Casimir bounds for spins 1/2 on a polyhedron of 5 triangles, 3 quadrilaterals and 1 pentagon

All 9 sites have spin s = 1/2. H = Σ J Sᵢ·Sⱼ over 16 bonds:
J = 1 on 1–2, 1–5, 1–8, 2–3, 2–9, 3–4, 3–5, 3–9, 4–5, 4–6, 5–6, 6–7, 6–8, 7–8, 7–9, 8–9
Bound E₀, the lowest of its 512 energies, by splitting H into solvable pieces.

Bounds are rounded outwards (lower ones down, upper ones up). Gaps, the slack and its shares come from the printed numbers.

If H is a sum of pieces, E₀ is at least the sum of their lowest eigenvalues. S(A) sums the spins on the sites A, so S(A)² = Σ s(s+1) + 2Σ Sᵢ·Sⱼ. Two such spins of sizes a and b, coupled to c (written a ⊗ b → c), have S(A)·S(B) = [c(c+1) − a(a+1) − b(b+1)]/2. Images are under (3 9)(4 7)(5 8).

Minimizing each bond, E₀ ≥ −16×(1/2)×(1/2 + 1) = −12. That would need S₃·S(2,4,5,9) = −4×0.75 = −3, below its minimum −1.5.

A star is a site with some of its neighbours. A linear program shares the couplings among stars:
  0.5 S₃·S(2,4,5,9) ≥ −0.5×(1/2)×(2 + 1) = −0.75; likewise S₉·S(2,3,7,8)
  0.5 S₅·S(1,3,4,6) ≥ −0.5×(1/2)×(2 + 1) = −0.75; likewise S₈·S(1,6,7,9)
  0.5 S₆·S(4,5,7,8) ≥ −0.5×(1/2)×(2 + 1) = −0.75
  0.5 S₁·S(2,5,8) ≥ −0.5×(1/2)×(3/2 + 1) = −0.625
  0.5 S₂·S(1,3,9) ≥ −0.5×(1/2)×(3/2 + 1) = −0.625
  0.5 S₄·S(3,5,6) ≥ −0.5×(1/2)×(3/2 + 1) = −0.625; likewise S₇·S(6,8,9)
Pairs in several pieces get their full J: 2×0.5 = 1 on 1–2, 1–5, 2–3, 3–4, 3–5, 3–9, 4–5, 4–6, 5–6 (and pairs equivalent by symmetry). So E₀ ≥ −2×0.75 − 2×0.75 − 0.75 − 0.625 − 0.625 − 2×0.625 = −6.25. No weights do better: ⟨Sᵢ·Sⱼ⟩ = −0.75 on 1–2, 3–9; −0.25 on 1–5, 1–8, 2–3, 2–9, 3–4, 3–5, 7–9, 8–9; −0.625 on 4–5, 7–8; −0.375 on 4–6, 5–6, 6–7, 6–8 obeys all such inequalities at this energy. But it makes S(4,5,6)² = 2.25 + 2×(−0.625 − 2×0.375) = −0.5, below its minimum 0.75.

Adding triangles:
  S₆·S(4,5,7,8) ≥ −(1/2)×(2 + 1) = −1.5
  S₁·S(2,5,8) ≥ −(1/2)×(3/2 + 1) = −1.25
  0.5 S(2,3,9)² ≥ 0.5×(1/2)×(3/2) = 0.375
  0.5 S(3,4,5)² ≥ 0.5×(1/2)×(3/2) = 0.375; likewise S(7,8,9)²
Subtract the squares' s(s+1) terms, 4.5×0.75 = 3.375. So E₀ ≥ −1.5 − 1.25 + 0.375 + 2×0.375 − 3.375 = −5. Bicliques such as S(1,3)·S(2,5) gain nothing.

S(A)², S(B)² and S(A)·S(B) commute, so mixed pieces are solvable too, bonded or not:
  (3/8) S₃·S(2,4,5,9) + (1/16) S(2,4,5,9)² is least at 1/2 ⊗ 1 → 1/2: (3/8)×(−1) + (1/16)×2 = −1/4 [2 images]
  −(1/8) S(4,5)·S(7,8,9) + (1/32) S(4,5)² + (3/16) S(7,8,9)² is least at 1 ⊗ 1/2 → 3/2: −(1/8)×(1/2) + (1/32)×2 + (3/16)×(3/4) = 9/64 [2 images]
  S₆·S(4,5,7,8) + (1/8) S(4,5,7,8)² is least at 1/2 ⊗ 2 → 3/2: (−3/2) + (1/8)×6 = −3/4
  S₁·S(2,5,8) ≥ −(1/2)×(3/2 + 1) = −5/4
  (1/4) S₃·S(2,4,5) + (1/24) S(2,4,5)² is least at 1/2 ⊗ 3/2 → 1: (1/4)×(−5/4) + (1/24)×(15/4) = −5/32 [2 images]
  −(5/24) S₂·S(4,5) + (5/96) S(4,5)² is least at 1/2 ⊗ 1 → 3/2: −(5/24)×(1/2) + (5/96)×2 = 0 [2 images]
  (1/8) S(2,3,9)² ≥ (1/8)×(1/2)×(3/2) = 3/32
Pairs in several pieces get their full J: 3/8 + 2×1/4 + 1/8 = 1 on 2–3; 1/8 + 1/12 − 5/24 = 0 on 2–4, 2–5; 2×3/8 + 1/4 = 1 on 3–4, 3–5, 3–9; 1/8 − 1/8 = 0 on 3–7, 3–8; 3/8 + 1/4 + 1/8 + 5/48 + 1/12 + 1/16 = 1 on 4–5; 1/4 − 2×1/8 = 0 on 4–7, 4–8, 5–8 (and pairs equivalent by symmetry). Subtract the squares' s(s+1) terms, (37/12)×(3/4) = 37/16. So E₀ ≥ −2×1/4 + 2×9/64 − 3/4 − 5/4 − 2×5/32 + 3/32 − 37/16 = −19/4.

Any state's mean energy bounds E₀ from above. A collinear state with 2, 4, 5, 7, 8 down frustrates 3–9, 4–5, 7–8 and gives −13×0.25 + 3×0.25 = −2.5. In a coupled state Sᵢ acts as gᵢS(A) (projection theorem), with g = 1 at first. Joining A to B adds the energy K times the product S(A)·S(B), where K = Σ J gᵢgⱼ over the bonds between them:
  Align S(2,7,8) to 3/2: g = 1/3, inner bonds 1×0.25 = 0.25.
  Align S(3,6) to 1: g = 1/2.
  S(2,7,8) with S₉, 3/2 ⊗ 1/2 → 1: product (2 − 3.75 − 0.75)/2 = −1.25, K = 3×1×(1/3) = 1, energy −1.25; g scales by (3.75 − 1.25)/2 = 5/4 and −1/4.
  S(2,7,8,9) with S₅, 1 ⊗ 1/2 → 3/2: product (3.75 − 2 − 0.75)/2 = 0.5, K = 0, energy 0; g scales by (2 + 0.5)/3.75 = 2/3 and 1/3.
  S₁ with S(2,5,7,8,9), 1/2 ⊗ 3/2 → 1: product (2 − 0.75 − 3.75)/2 = −1.25, K = 2×1×(5/18) + 1×(1/3) = 8/9, energy −10/9; g scales by (0.75 − 1.25)/2 = −1/4 and 5/4.
  S(1,2,5,7,8,9) with S₄, 1 ⊗ 1/2 → 3/2: product (3.75 − 2 − 0.75)/2 = 0.5, K = 1×(5/12) = 5/12, energy 5/24; g scales by (2 + 0.5)/3.75 = 2/3 and 1/3.
  S(1,2,4,5,7,8,9) with S(3,6), 3/2 ⊗ 1 → 1/2: product (0.75 − 3.75 − 2)/2 = −2.5, K = 3×1×(25/108)×(1/2) + 2×1×(1/3)×(1/2) + 2×1×(5/18)×(1/2) + 1×(−5/36)×(1/2) = 8/9, energy −20/9.
So E₀ ≤ 0.25 − 1.25 − 10/9 + 5/24 − 20/9 = −4.125, with S = 1/2.

method | certified E₀ | relative gap to −4.4292
16 bonds | ≥ −12.0000 | 171%
+ 71 stars | ≥ −6.2500 | 41%
+ 5 triangles | ≥ −5.0000 | 13%
+ 5 bicliques | ≥ −5.0000 | 13%
11 pieces as above | ≥ −4.7500 | 7.2%
best mixed pieces found (0.3 s) | ≥ −4.6518 | 5.0%
SDP, ⟨O†O⟩ ≥ 0 for O linear in the spins (21 moments, <0.1 s) | ≥ −7.5001 | 69%
SDP, O quadratic (219 moments, 0.1 s) | ≥ −4.4852 | 1.3%
collinear | ≤ −2.5000 | 44%
coupled | ≤ −4.1250 | 6.9%
diagonalization (blocks ≤ 48, <0.1 s) | −4.4293 to −4.4292 | 0

Uncertified ⟨Sᵢ·Sⱼ⟩, averaged over images, in the ground state (coupled state in brackets): −0.383 (−0.347) on 1–2, −0.413 (−0.382) on 1–5, −0.327 (−0.353) on 2–3, −0.472 (−0.417) on 3–4, −0.377 (−0.382) on 3–5, 0.096 (0.174) on 3–9, 0.202 (0.229) on 4–5, −0.335 (−0.353) on 4–6, −0.348 (−0.318) on 5–6. The last split's slack, −4.4292 + 4.75 = 0.3208, divides among its pieces by how far their means in that state (from unrounded correlations) exceed their minima:
piece | mean | minimum | share with images
−0.125 S(4,5)·S(7,8,9) + (1/32) S(4,5)² + 0.1875 S(7,8,9)² | 0.190 | 9/64 | 31%
0.375 S₃·S(2,4,5,9) + 0.0625 S(2,4,5,9)² | −0.2134 | −0.25 | 23%
0.125 S(2,3,9)² | 0.142 | 3/32 | 15%
S₁·S(2,5,8) | −1.209 | −1.25 | 13%
−(5/24) S₂·S(4,5) + (5/96) S(4,5)² | 0.0166 | 0 | 10%
S₆·S(4,5,7,8) + 0.125 S(4,5,7,8)² | −0.736 | −0.75 | 4%
0.25 S₃·S(2,4,5) + (1/24) S(2,4,5)² | −0.1505 | −5/32 | 4%

Diagonalization finds S = 1/2 for the ground state. It puts other total spins, led by 3/2, above −3.3600, so at least 1.0692 higher.